A Delsarte–Yudin test of a cyclic code of length 65 and dimension 12 over GF(2) as a ground state of 1/(r² + 1) on S⁶⁴

N = 4096 classical particles lie on the unit sphere in ℝ⁶⁵, and r is the chord between two. The energy E sums 1/(r² + 1) over all 8386560 pairs, and E₀ is its minimum. The candidate is the sequences of length 65 over GF(2) that obey the linear recurrence with characteristic polynomial z¹² + z⁸ + z⁷ + z⁶ + z⁵ + z⁴ + 1, with each symbol replaced by ±1 and the whole vector normalized.

Bounds are rounded outwards (lower ones down, upper ones up). Unlike other decimals, differences from a bound (also as percentages) use its printed value, and shares of the slack are rounded so that they add up.

Words that differ in w places have the inner product 1 − (2/65)w. The code is linear, and listing it gives each word's partners as 390 at w = 26, 455 at w = 28, 780 at w = 30, 780 at w = 32, 390 at w = 34, 585 at w = 36, 520 at w = 38, 195 at w = 40.

With t = x·y = 1 − r²/2, a pair has f(t) = 1/(3 − 2t). The zonal polynomials of S⁶⁴ are P₁ = t, P₂ = (65t² − 1)/64, P₃ = (67t³ − 3t)/64, P₄ = (1541t⁴ − 134t² + 1)/1408, P₅ = (1633t⁵ − 230t³ + 5t)/1408, … Decimals are calculated from unrounded values, and then rounded.
t | partners n | f | P₂ | P₃ | P₄ | P₅
−3/13 | 195 | 13/45 | 1/26 | −9/4394 | −394/314171 | 1752/4084223
−11/65 | 520 | 65/217 | 7/520 | 6281/2197000 | −0.0011177 | 2.9760×10⁻⁵
−7/65 | 585 | 65/209 | −1/260 | 4109/1098500 | −0.00024631 | −0.00019521
−3/65 | 390 | 65/201 | −7/520 | 4527/2197000 | 0.00051246 | −0.00014808
1/65 | 780 | 65/193 | −1/65 | −197/274625 | 0.00068776 | 5.4039×10⁻⁵
1/13 | 780 | 13/37 | −1/104 | −55/17576 | 233/1256684 | 3299/16336892
9/65 | 455 | 65/177 | 1/260 | −4077/1098500 | −0.00071207 | 0.00011710
1/5 | 390 | 5/13 | 1/40 | −1/1000 | −37/27500 | −31/137500
So E/N = ½ Σ n f = 686.99483. The candidate's structure factors S_k = 1 + Σ n P_k are S₁ = 0, S₂ = 0, S₃ = 0, S₄ = 0.062371, S₅ = 1.0922, so it's a 3-design. Any configuration's S_k are sums of squares, and for h = Σ c_k P_k,
2E/N = 4096c₀ − h(1) + Σ n (f − h) + Σ_(k≥1) c_k S_k.
A bound needs h ≤ f and c₁, c₂, … ≥ 0.

In an ideal 4-design, the 4095 partners would have Σt = −1, Σt² = 4031/65, Σt³ = −1, Σt⁴ = 7933/4355. Radau quadrature puts them at −1 and the roots of 132861t² + 194t − 1983, that is at −1, −0.1229, 0.1214, with weights 0.91, 2035.18, 2058.91. Let h touch f nearby. The divided differences of f at −1, −1/8, −1/8, 1/8, 1/8 are
order 0: 1/5, 4/13, 4/13, 4/11, 4/11
order 1: 8/65, 32/169, 32/143, 32/121
order 2: 64/845, 256/1859, 256/1573
order 3: 512/9295, 2048/20449
order 4: 4096/102245
Newton's products expand as
t + 1 = 1 + P₁
(t + 1)(t + 1/8) = 73/520 + (9/8) P₁ + (64/65) P₂
(t + 1)(t + 1/8)² = 29/832 + (1331/4288) P₁ + (16/13) P₂ + (64/67) P₃
(t + 1)(t + 1/8)²(t − 1/8) = 933/2229760 + (1125/34304) P₁ + (289/1495) P₂ + (72/67) P₃ + (1408/1541) P₄
So h = 0.33564634 + 0.22669575 P₁ + 0.15011351 P₂ + 0.095667197 P₃ + 0.036603101 P₄. The slack f − h = (4096/102245)(t + 1)(t + 1/8)²(t − 1/8)²/(3/2 − t) is nonnegative on [−1, 1). Hence E₀/N ≥ (4096c₀ − h(1))/2 ≈ (4096 × 0.33564634 − 86369/102245)/2, and
686.9813 ≤ E₀/N ≤ 686.9949.

These bounds differ by 0.0136, which is 5.1% of the 0.268 saved over random positions. Of the slack, 18.2% comes from t = −3/13, 6.5% from t = −11/65, 0.8% from t = −7/65, 6.5% from t = −3/65, 18.8% from t = 1/65, 8.2% from t = 1/13, 0.7% from t = 9/65, 31.8% from t = 1/5 and 8.5% from S₄.

Lower degrees give 682.3 (degree 1, contacts at −0.0002), 685.1 (degree 2, contacts at −1, 0.015) and 686.964 (degree 3, contacts at −0.131, 0.115).